TM gap above band 1 of a hexagonal photonic crystal of round rods, with plane group p6mm

Light in the plane of an infinite crystal obeys −∇²E = (2πν)² εE, for the field perpendicular to the plane, where ν is 1 over the vacuum wavelength. The cell is spanned by two unit vectors 120° apart. With centres in fractional coordinates, ε = 9 in a disc of radius 0.34 centred at (0, 0); and ε = 1 elsewhere. Bound max ν₁(k) and min ν₂(k) over the Brillouin zone.

Bounds, including that on |k|, are rounded outwards (lower ones down, upper ones up). So are the percentages that bound gap/midgap, which come from the printed bounds on ν.

Wave vectors are listed in the reciprocal basis, so exp(2πi G·r) is periodic for integers G = (h, j), and |G|² = (4/3)[h² + hj + j²]. The discs fill f = π×0.34²/(√3/2) ≈ 0.4194 of the cell. So ε has mean 4.355 and Fourier coefficients 8 × f F S, where F = 2J₁(x)/x at x = 2π|G| × radius, and S is the mean of exp(−2πi G·r) over the centres. These are the first few, with each entry calculated from unrounded values:

G | G² | x | F | S | coefficient
(1, 0) | 4/3 | 2.47 | 0.410 | 1 | 1.374
(1, 1) | 4 | 4.27 | −0.076 | 1 | −0.256
(2, 0) | 16/3 | 4.93 | −0.129 | 1 | −0.434
(2, 1) | 28/3 | 6.53 | −0.045 | 1 | −0.150
(3, 0) | 12 | 7.40 | 0.030 | 1 | 0.099
(2, 2) | 16 | 8.55 | 0.064 | 1 | 0.215
(3, 1) | 52/3 | 8.89 | 0.058 | 1 | 0.193

Write [g] for a function's matrix in the kept plane waves. Ritz's method, with [ε], gives upper bounds. By Cauchy–Schwarz, multiplication by a positive g is at least the operator that is [1/g]⁻¹ on those waves and 0 on the rest. Apply that to g = c − ε, with a constant c > 9. The omitted waves then decouple and see ε = c. So replacing [ε] by c − [1/g]⁻¹ gives lower bounds, so long as each omitted wave has |k + G|² ≥ cν².

For example, at k = (1/2, 0) keep the two waves with |k + G|² = 1/3, the next having 1. The better standing wave puts 0.4194 + 0.1717 of its square in the discs, so its Ritz value is ν² ≈ (1/3)/(0.5911×9 + 0.4089×1), and ν₁ ≤ 0.242. For ν = 0.222, c ≈ 20.29, and the replacement's larger eigenvalue is c − 1/(0.5911×0.088574 + 0.4089×0.051840) ≈ 6.694, at most |k|²/ν² ≈ 6.764. So ν₁ ≥ 0.222 there.

Symmetry and time reversal leave 1/12 of the zone, a triangle with corners Γ = (0, 0), M = (1/2, 0) and K = (1/3, 1/3). There |k| ≤ 0.667, so c = (least omitted |G| − 0.667)²/0.47², rounded down, serves up to ν = 0.47. Where a coarse search puts the edges:

waves | next G² | c | ν₁ at K | ν₂ at M | time
13 | 16/3 | 12.2 | [0.2376, 0.2457] | [0.283, 0.316] | 15 ms
43 | 52/3 | 55.3 | [0.24477, 0.24532] | [0.3097, 0.3117] | 11 ms
121 | 48 | 177 | [0.245197, 0.245289] | [0.31113, 0.31147] | 22 ms
349 | 388/3 | 518 | [0.245265, 0.245284] | [0.311368, 0.311432] | 0.3 s

With 349 waves, the symmetry points and corners have:

k | vacuum ν² | ν₁ | ν₂
Γ | 0, 4/3 (×6) | [0.000, 0.001] | [0.437, 0.438]
M | 1/3 (×2) | [0.229, 0.230] | [0.311, 0.312]
K | 4/9 (×3) | [0.245, 0.246] | [0.349, 0.350]

The quadratic form is convex in k. So on a triangle, the top Ritz value in the centre's lowest state is greatest at a corner, and bounds ν₁ from above. Five triangles give ν₁ ≤ 0.2657:

corners | its ν there
Γ, M, (1/6, 1/6) | 0.0333, 0.2657, 0.1554
(1/6, 1/6), (1/3, 1/12), (1/4, 1/4) | 0.1581, 0.1991, 0.2225
(1/4, 1/4), (1/3, 1/12), (1/3, 5/24) | 0.2197, 0.2007, 0.2340
(1/4, 1/4), (1/3, 5/24), K | 0.2252, 0.2324, 0.2569
(1/3, 1/12), M, K | 0.2130, 0.2348, 0.2622

For ν₂, take the lower-bound form, replace it by its tangent in k at the centre, and add a large penalty, of rank one, on its own lowest state there. The least eigenvalue is then at most ν₂², and concave in k, so it's least at a corner. Five triangles give ν₂ ≥ 0.2879:

corners | its ν there
Γ, (1/4, 0), (1/6, 1/6) | 0.4312, 0.3799, 0.3708
(1/6, 1/6), (1/3, 1/12), K | 0.3669, 0.3366, 0.3138
(1/4, 0), (1/3, 1/12), (1/6, 1/6) | 0.3805, 0.3369, 0.3740
(1/4, 0), M, (1/3, 1/12) | 0.3749, 0.2879, 0.3397
(1/3, 1/12), M, K | 0.3286, 0.2994, 0.3250

Now bisect the worst cell repeatedly, each half keeping its parent's bound if that is better.

triangles | max ν₁ ≤ | min ν₂ ≥ | gap/midgap ≥ | time
1 + 1 | 0.2936 | 0.2733 | not proved | 0.1 s
5 + 5 | 0.2657 | 0.2879 | 8.0% | 0.6 s
20 + 20 | 0.2457 | 0.3111 | 23.4% | 2.7 s
80 + 80 | 0.2453 | 0.3113 | 23.7% | 9.7 s

So 0.2453 < ν < 0.3113 has no TM mode. Conversely ν₁ ≥ 0.245265 at K and ν₂ ≤ 0.311432 at M, which encloses both edges and limits the ratio to 23.8%. Before rounding, the cutoff's uncertainty in those two levels makes up nearly all of the enclosures' combined width. Those two Ritz states hold 98% and 84% of their electric energy where ε = 9.

TE modes fill this gap: band 1 runs from 0 at Γ to above 0.352 at K.

With 151 waves and other sizes:

radius | max ν₁ | min ν₂
0.295 | [0.259, 0.260] | [0.355, 0.357]
0.325 | [0.249, 0.250] | [0.325, 0.326]
0.355 | [0.241, 0.242] | [0.297, 0.299]
0.385 | [0.235, 0.236] | [0.274, 0.275]

Raising ε anywhere lowers every frequency, so 0.26 < ν < 0.274 stays free of TM modes even if each radius errs independently by up to 0.045.